The transverse-field Ising model on a fan of 5 triangles, at Γ = 3

With Pauli matrices on 7 sites, H = C − Γ Σ Xᵢ and C = Σ J ZᵢZⱼ over 11 bonds:
J = 1 on 1–2, 1–7, 2–3, 3–4, 3–7, 4–5, 4–7, 5–6, 6–7
J = −1 on 2–7, 5–7
Bound the lowest energy E₀.

Bounds are rounded outwards (lower ones down, upper ones up), and the values g(b) are rounded down before they are summed. Errors come from the printed bounds.

C is least, −9, in 2 configurations, such as {1,3,4,6} down, which frustrates 3–4. So −9 − 7×3 = −30 ≤ E₀ ≤ −21, the energy with every X = 1. Give each site half of its bonds' energy, of size at most ½Σ|J|. Xᵢ anticommutes with that, so E₀ ≥ −2×√(3² + 1²) − 4×√(3² + 1.5²) − √(3² + 3²) ≥ −23.984.

No off-diagonal element is positive, so E₀ ≥ min Hψ/ψ over configurations, for any ψ > 0 (Barta). Take ψ = r^(C/2) with r = 0.849. If flipping site i raises C by 2bᵢ, then Hψ/ψ = Σ g(bᵢ) with g(b) = −b/2 − 3×0.849ᵇ, which is at least −4.124 at b = 6, −3.559 at 4, −3.336 at 3, −3.163 at 2, −3.047 at 1, −3 at 0, −3.034 at −1, −3.163 at −2, −3.403 at −3, −3.775 at −4, −5.011 at −6. The worst configuration at each value of C:
C | configurations | down spins of the worst | Hψ/ψ
−9 | 2 | {1,3,4,6} | g(6) + 2g(3) + 2g(2) + 2g(1) ≥ −23.216
−7 | 4 | {1,3,6} | g(4) + 2g(3) + 2g(2) + g(1) + g(−1) ≥ −22.638
−5 | 12 | {1,3,4} | g(4) + g(3) + g(2) + 3g(1) + g(−2) ≥ −22.362
−3 | 16 | {1,2,3,4,6} | g(4) + g(3) + g(2) + g(1) + g(0) + g(−1) + g(−3) ≥ −22.542
−1 | 20 | {1,6} | 3g(2) + 2g(1) + 2g(−3) ≥ −22.389
1 | 36 | {2,3,5} | 3g(1) + 2g(0) + g(−1) + g(−4) ≥ −21.95
3 | 28 | {2,5} | 2g(1) + 2g(0) + 2g(−1) + g(−6) ≥ −23.173
5 | 8 | {2} | g(1) + g(0) + 2g(−1) + g(−2) + g(−3) + g(−4) ≥ −22.456
7 | 2 | {} | 2g(−1) + 3g(−2) + 2g(−3) ≥ −22.363
So Barta's bound is E₀ ≥ −23.216.

The eigenvector certifies −22.06690 ≤ E₀ ≤ −22.06689. It has mean X ≈ 0.94, and weight ≈ 0.077 on the 2 minima of C. Optimized Barta and Rayleigh bounds, with sizes counted after symmetry, and errors from that upper end relative to the 1.06689 that it gains below −21:
  log ψ ∝ C (1 parameter): −23.198 (106%) and −22.049 (1.7%)
  a weight per bond (6 parameters): −22.585 (49%) and −22.055 (1.1%)
  + ZᵢZⱼ at distance 2 (12 parameters): −22.176 (10%) and −22.06645 (0.041%)
  + any function of each bᵢ (18 parameters): −22.081 (1.3%) and −22.06688 (<0.01%)
Minimizing ⟨H⟩ subject only to ⟨O†O⟩ ≥ 0 needs no enumeration. It gives −22.123 (5.3%; 40 moments) with O spanned by 1 and single Paulis, −22.123 (5.3%; 80 moments) with bond ZZ too and −22.06712 (0.022%; 393 moments, 0.2 s) with all bond strings.

The two simple lower bounds at other fields, each retuned, with wC shared out among the sites and the rest bounded by C's minimum:
Γ | w | anticommutation ≥ | r | Barta ≥ | E₀ ≤
0.25 | 0.25 | −10.06 | 0.54 | −9.51 | −9.11
1 | 0.9 | −13.20 | 0.695 | −12.15 | −10.79
10 | 1 | −70.99 | 0.9504 | −70.63 | −70.28